Critical couplings of the well e^(−r) − r e^(−2r), from Birman–Schwinger traces

In the continuum in three dimensions, H = −∇² − g v(r) (ħ = 1, mass ½), with v(r) = e^(−r) − r e^(−2r). Bound states with ℓ = 0 appear at couplings g₁ < g₂ < …. Bound the first two from the sums Tₙ = Σⱼ gⱼ⁻ⁿ, then repeat for v multiplied by e^(−r) and for v multiplied by r.

Bounds are rounded outwards (lower ones down, upper ones up). Percentages come from the printed numbers.

At zero energy the reduced radial function obeys f″ = −g v f. Starting from f(∞) = 1, it is regular when the Jost function D(g) = f(0) vanishes. In f = Σ(−g)ⁿfₙ, with f₀ = 1, each fₙ₊₁ is v fₙ integrated twice from infinity. With D = Σ(−g)ⁿdₙ:

v f₀ = e^(−r) − r e^(−2r)
f₁ = e^(−r) − (1/4 + r/4)e^(−2r)
d₁ = 1 − 1/4 = 3/4 = 0.75
v f₁ = e^(−2r) − (1/4 + 5r/4)e^(−3r) + (r/4 + r²/4)e^(−4r)
f₂ = e^(−2r)/4 − (13/108 + 5r/36)e^(−3r) + (7/512 + r/32 + r²/64)e^(−4r)
d₂ = 1/4 − 13/108 + 7/512 = 1981/13824 ≈ 0.1433015
v f₂ = e^(−3r)/4 − (13/108 + 7r/18)e^(−4r) + (7/512 + 131r/864 + 89r²/576)e^(−5r) − (7r/512 + r²/32 + r³/64)e^(−6r)
f₃ = e^(−3r)/36 − (17/864 + 7r/288)e^(−4r) + (38501/8640000 + 1189r/108000 + 89r²/14400)e^(−5r) − (53/165888 + 65r/55296 + r²/768 + r³/2304)e^(−6r)
d₃ = 1/36 − 17/864 + 38501/8640000 − 53/165888 = 1268887/103680000 ≈ 0.01223849
d₄ ≈ 0.0005893373, d₅ ≈ 0.00001818453, d₆ ≈ 3.899190×10⁻⁷

Decimals are shown rounded, and later steps use unrounded values. D is the determinant Π(1 − g/gⱼ) of a positive kernel, so T₁ = d₁, T₂ = d₁T₁ − 2d₂, and so on by Newton's identities:

T₂ = 9/16 − 1981/6912 = 1907/6912 ≈ 0.2758970
T₃ = 1907/9216 − 1981/18432 + 1268887/34560000 = 2352881/17280000 ≈ 0.1361621
T₄ ≈ 0.10212157 − 0.03953645 + 0.00917887 − 0.00235735 ≈ 0.06940664
T₅ ≈ 0.03556823, T₆ ≈ 0.01824522

Positivity means Tₙ^(−1/n) < g₁ < Tₙ₋₁/Tₙ. By Bonferroni's inequalities, the first zero of D cut off at order n is a lower bound for odd n and an upper one for even n. A validated node count gives 1.94900309 < g₁ < 1.94900310, and brackets give each printed bound's relative error, from the middle of that interval.

n | Tₙ^(−1/n) | Tₙ₋₁/Tₙ | zero at order n
1 | 1.33 (32%) | none | 1.33 (32%)
2 | 1.903 (2.4%) | 2.72 (40%) | none
3 | 1.9437 (0.27%) | 2.027 (4.0%) | 1.924 (1.3%)
4 | 1.94827 (0.038%) | 1.962 (0.67%) | 1.9506 (0.082%)
5 | 1.94889 (0.0058%) | 1.9514 (0.12%) | 1.948937 (0.0034%)
6 | 1.948984 (0.00098%) | 1.94946 (0.023%) | 1.9490052 (0.00011%)

Four traces also define a 2×2 Ritz problem, (T₁ − gT₂)(T₃ − gT₄) = (T₂ − gT₃)², or g² − 23.79156g + 42.69926 = 0. Its roots G₁ ≈ 1.955442 and G₂ ≈ 21.836 give g₁ ≤ 1.9555, 2.0 times closer than T₃/T₄, and g₂ ≤ 21.9. Taking G₂⁻⁴ ≈ 4.40×10⁻⁶ out of T₄ raises that trace's bound from 1.948272 to g₁ ≥ 1.948303, which removes 4.2% of its error. Taking G₁⁻² ≈ 0.261523 out of T₂ gives g₂ ≥ 8.34, which is 16% below the node count's g₂ ≈ 9.9797.

For v multiplied by e^(−r):
v f₀ = e^(−2r) − r e^(−3r)
f₁ = e^(−2r)/4 − (2/27 + r/9)e^(−3r)
d₁ = 1/4 − 2/27 = 19/108 ≈ 0.1759259
v f₁ = e^(−4r)/4 − (2/27 + 13r/36)e^(−5r) + (2r/27 + r²/9)e^(−6r)
f₂ = e^(−4r)/64 − (59/6750 + 13r/900)e^(−5r) + (7/5832 + r/243 + r²/324)e^(−6r)
d₂ = 1/64 − 59/6750 + 7/5832 = 47149/5832000 ≈ 0.008084534
d₃ ≈ 0.0001666554, d₄ ≈ 1.938458×10⁻⁶
T₂ = 361/11664 − 47149/2916000 = 4789/324000 ≈ 0.01478086
T₃ = 90991/34992000 − 895831/629856000 + 46661623373/93329542656000 ≈ 0.001678024
T₄ ≈ 0.0002952080 − 0.0001194964 + 0.00002931901 − 7.753831×10⁻⁶ ≈ 0.0001972768
Then g² − 98.88083g + 766.1499 = 0, so 8.4379 ≤ g₁ ≤ 8.475 and, from T₂, 34.1 ≤ g₂ ≤ 90.5.

For v multiplied by r:
v f₀ = r e^(−r) − r²e^(−2r)
f₁ = (2 + r)e^(−r) − (3/8 + r/2 + r²/4)e^(−2r)
d₁ = 2 − 3/8 = 13/8 = 1.625
v f₁ = (2r + r²)e^(−2r) − (3r/8 + 5r²/2 + 5r³/4)e^(−3r) + (3r²/8 + r³/2 + r⁴/4)e^(−4r)
f₂ = (7/8 + r + r²/4)e^(−2r) − (109/324 + 149r/216 + 5r²/9 + 5r³/36)e^(−3r) + (57/2048 + 21r/256 + 27r²/256 + r³/16 + r⁴/64)e^(−4r)
d₂ = 7/8 − 109/324 + 57/2048 = 93961/165888 ≈ 0.5664123
d₃ ≈ 0.08442017, d₄ ≈ 0.006957403
T₂ = 169/64 − 93961/82944 = 125063/82944 ≈ 1.507800
T₃ = 1625819/663552 − 1221493/1327104 + 15754829341/62208000000 ≈ 1.783016
T₄ ≈ 2.8974014 − 0.8540367 + 0.1371828 − 0.0278296 ≈ 2.152718
Then g² − 12.13593g + 9.351326 = 0, so 0.82557 ≤ g₁ ≤ 0.8269 and, from T₂, 4.70 ≤ g₂ ≤ 11.31.

In these two cases node counts give g₁ ≈ 8.4418 and 0.82568, and g₂ ≈ 40.964 and 5.4847, so g₂/g₁ goes from 5.12 to 4.85 and 6.64. Bargmann's 1/T₁ now falls short of g₁ by 33% and 25%, and T₂^(−1/2) by 2.6% and 1.4%.